He⁺ in a hard sphere with a rhombic field

In atomic units and without spin, H = ½p² − 2/r + 2(x² − y²) in the continuum ball r < 2, with ψ = 0 at its wall. Enclose E, the lowest level with L_z ≡ 0 mod 2, odd parity in y and even parity in z. Levels are counted within that sector.

Bounds are rounded outwards (lower ones and floors down, upper ones up). Gaps come from the printed numbers.

Split off U = 2(x² − y²), which is at least −8 in the ball. The rest separates, and local energies bound its first levels:
level | orbital (m) | at least | with U = −8
1 | 3d (2) | 2.485 | −5.515
2 | 5g (2) | 6.919 | −1.081
3 | 5g (4) | 6.919 | −1.081
4 | 4d (2) | 8.273 | 0.273
5 | 7i (2) | 12.462 | 4.462
6 | 7i (4) | 12.462 | 4.462
7 | 7i (6) | 12.462 | 4.462
8 | 6g (2) | 15.374 | 7.374

Try f = r²(2 − r)Y(2, 2), where Y(ℓ, m) are normalized spherical harmonics with Condon–Shortley signs, taken real and going as sin mφ.
  (x² − y²)Y(2, 2) = r²[(2√21/21)Y(4, 4)], and ⟨r²⟩ = 112/55.
With ⟨½p²⟩ = 9/2 and ⟨1/r⟩ = 3/4, E ≤ 4.5 − 1.5 ≤ 3.000, and the variance is 12.73. Temple's bound E ≥ ⟨H⟩ − variance/(ρ − ⟨H⟩) needs a floor ρ under level 2 but above ⟨H⟩, and −1.081 is too low.

To raise it, replace U by sU − 8(1 − s), so that every level rises with s. A floor ρ for one level then stays valid at larger s. There, each negative root of (H − ρ)v = μ(H − ρ)²v in a basis gives a floor ρ + 1/μ for one of the levels below (Lehmann). With 168 polynomials, and each s chosen beforehand from their Ritz values:
s | floor used | new floors, from level 1 | seconds, given the matrices
0.3 | 7.374 for level 8 | −3.165, 1.099, 1.434, 2.716, 6.535, 6.835, 7.148 | 0.01
0.7 | 6.535 for level 5 | −0.189, 3.887, 4.631, 6.057 | 0.009
0.85 | 6.057 for level 4 | 0.878, 4.912, 5.793 | 0.009
0.95 | 5.793 for level 3 | 1.575, 5.591 | 0.01
With ρ = 5.591 as the floor for level 2, the single function f gives about 3.0000 − 12.73/2.591, so E ≥ −2.0. Four orthogonal functions, each normalized, do better:
function | row of H | row of H² | coefficient
r²(2 − r)Y(2, 2) | 3.000, 1.990, 1.892, 0 | 21.730, 51.943, 24.599, 14.033 | 50
r²(2 − r)(r − 7/5)Y(2, 2) | 1.990, 10.214, 1.174, 1.451 | 51.943, 217.643, 34.922, 61.399 | −11
r⁴(2 − r)Y(4, 4) | 1.892, 1.174, 8.450, 4.585 | 24.599, 34.922, 138.152, 272.397 | −11
r⁴(2 − r)(r − 11/7)Y(4, 4) | 0, 1.451, 4.585, 20.886 | 14.033, 61.399, 272.397, 979.626 | 3
That mixture has ⟨H⟩ ≈ 5561.85/2751 ≈ 2.022, ⟨H²⟩ ≈ 12627.117/2751 ≈ 4.590 and variance 0.502, so 1.88 ≤ E ≤ 2.03.

Lehmann's lower bound is Temple's for the best mixture. Here it and Ritz's upper bound use polynomials in r, x, y and z that vanish at the wall, and Δ ≈ 4.01 is the distance to level 2.
degree | functions | Lehmann from 5.591 | Ritz | gap/Δ | seconds, given the matrices
3 | 1 | −2.0 | 3.1 | 1.3 | 0.005
4 | 2 | 1.64 | 2.49 | 0.21 | 0.004
5 | 5 | 1.76 | 2.10 | 0.085 | 0.004
6 | 8 | 1.887 | 1.965 | 0.019 | 0.004
7 | 14 | 1.896 | 1.934 | 0.0095 | 0.004
9 | 30 | 1.9168 | 1.9203 | 8.7e-4 | 0.004
11 | 55 | 1.919689 | 1.919787 | 2.4e-5 | 0.006
13 | 91 | 1.9197771 | 1.9197784 | 3.2e-7 | 0.009
The first floor, −1.081, is below E itself.

The best function has ⟨x² − y²⟩ ≈ −0.576 (f has 0), and its largest weights are 0.8799 on Y(2, 2), 0.1137 on Y(4, 4), 0.0046 on Y(6, 6), 0.0017 on Y(4, 2) and 8.4e-5 on Y(8, 8) (uncertified).

Scaling the applied field:
factor | steps in s | level 2's floor before | after | lower | upper
0.1 | 1 | 6.119 | 6.857 | 2.47989 | 2.47990
0.3 | 1 | 4.519 | 6.699 | 2.43553 | 2.43555
0.7 | 3 | 1.319 | 6.287 | 2.21109 | 2.21110
1 | 4 | −1.081 | 5.591 | 1.91977 | 1.91978
1.3 | 8 | −3.481 | 5.552 | 1.51988 | 1.51989